Chiral XY chain with a biquadratic coupling in the potential (1 − cos x) + 0.1(1 − cos 3x)

An infinite classical chain has planar spins at angles xᵢ, and H = Σ [W(xᵢ₊₁ − xᵢ) + V(xᵢ)], with W(d) = 1 − cos(d − a) + 0.2(1 − cos 2d) and V(x) = (1 − cos x) + 0.1(1 − cos 3x). Bound the least energy per site, E₀, over all configurations and mean twists, for a = 45°, 70°, 80°, 120°, 140° and 170°.

Bounds are rounded outwards (lower ones down, upper ones up). Gaps come from the printed bounds.

Give the link from x to y the energy W(y − x) + (V(x) + V(y))/2 + u(y) − u(x). For any bounded u the last two terms telescope, so the cheapest link bounds E₀ from below. The symmetry (x, y) → (−y, −x) allows an odd u, so take u = Σ bₘ sin mx, with m = 1 to n. A linear program chooses the bₘ, and interval arithmetic on a refined grid, with a bound on the curvature between its points, proves each minimum. By periodicity only |y − x − a| ≤ π matters.

For a = 45°, the trial state, from a search of periodic ones, has every x = 0°. It gives E₀ ≤ 0.29290. With u = 0 a cheapest link runs from about −10° to 10°, and changes sin x by 0.35, which a chain cannot do on average. Percentages are relative to the upper bound.

n | bₘ | lower bound | gap
0 | – | 0.169 | 42%
1 | 0.7 | 0.29288 | 0.0068%

For a = 70°, the trial state has every x = 0°. It gives E₀ ≤ 0.65798, while states with mean steps of 51.4° and 60° lie 41% and 49% higher (such comparisons use unrounded energies, and omit rivals with periods over 7 sites, which can lie closer or slightly lower). With u = 0 a cheapest link runs from about −16° to 16°, and changes sin x by 0.55.

n | bₘ | lower bound | gap
0 | – | 0.396 | 40%
1 | 0.8078 | 0.65260 | 0.82%
2 | 0.83, 0.05 | 0.65795 | 0.0046%

For a = 80°, the trial state has every x = 0°. It gives E₀ ≤ 0.82636, while states with mean steps of 51.4° and 60° lie 21% and 25% higher. With u = 0 a cheapest link runs from about −19° to 19°, and changes sin x by 0.65.

n | bₘ | lower bound | gap
0 | – | 0.508 | 39%
1 | 0.65 | 0.7888 | 4.5%
2 | 0.69, 0.14 | 0.82627 | 0.011%

For a = 120°, the trial state takes x = 0°, 102.5°, 257.5° and repeats 360° further on, a mean step of 120°. It gives E₀ ≤ 1.20617, while states with mean steps of 102.9° and 144° lie 2.8% and 3.4% higher. With u = 0 a cheapest link runs from about −95° to 25°, and changes sin x by 1.4. A step is skipped if the linear program's unrounded optimum gains under 0.1% on the step before.

n | bₘ | lower bound | gap
0 | – | 0.964 | 20%
1 | 0.166 | 1.1766 | 2.5%
2 | – | gains under 0.1% | –
3 | 0.193, −0.001, 0.045 | 1.19912 | 0.58%
5 | not listed | 1.20612 | 0.0041%

For a = 140°, the trial state takes x = 0°, 140.7°, 316.2°, 455.9°, 624.1°, 763.8°, 939.3° and repeats 1080° further on, a mean step of 154.3°. It gives E₀ ≤ 1.15079, while states with mean steps of 144° and 120° lie 1.6% and 9.9% higher. With u = 0 a cheapest link runs from about −110° to 30°, and changes sin x by 1.4.

n | bₘ | lower bound | gap
0 | – | 0.959 | 17%
1 | 0.105 | 1.0969 | 4.7%
2 | – | gains under 0.1% | –
3 | 0.110, −0.007, 0.028 | 1.1261 | 2.1%
5 | not listed | 1.14590 | 0.42%
8 | not listed | 1.15074 | 0.0043%

For a = 170°, the trial state takes x = 125.6°, 320.5° and repeats 360° further on, a mean step of 180°. It gives E₀ ≤ 1.05600, while states with mean steps of 154.3° and 144° lie 9.6% and 20% higher. With u = 0 a cheapest link runs from about −123° to 37°, and changes sin x by 1.4.

n | bₘ | lower bound | gap
0 | – | 1.0034 | 5.0%
1 | 0.03 | 1.0444 | 1.1%
2 | 0.031, −0.034 | 1.04633 | 0.92%
3 | – | gains under 0.1% | –
5 | not listed | 1.05576 | 0.023%

The lower bounds took 5 s.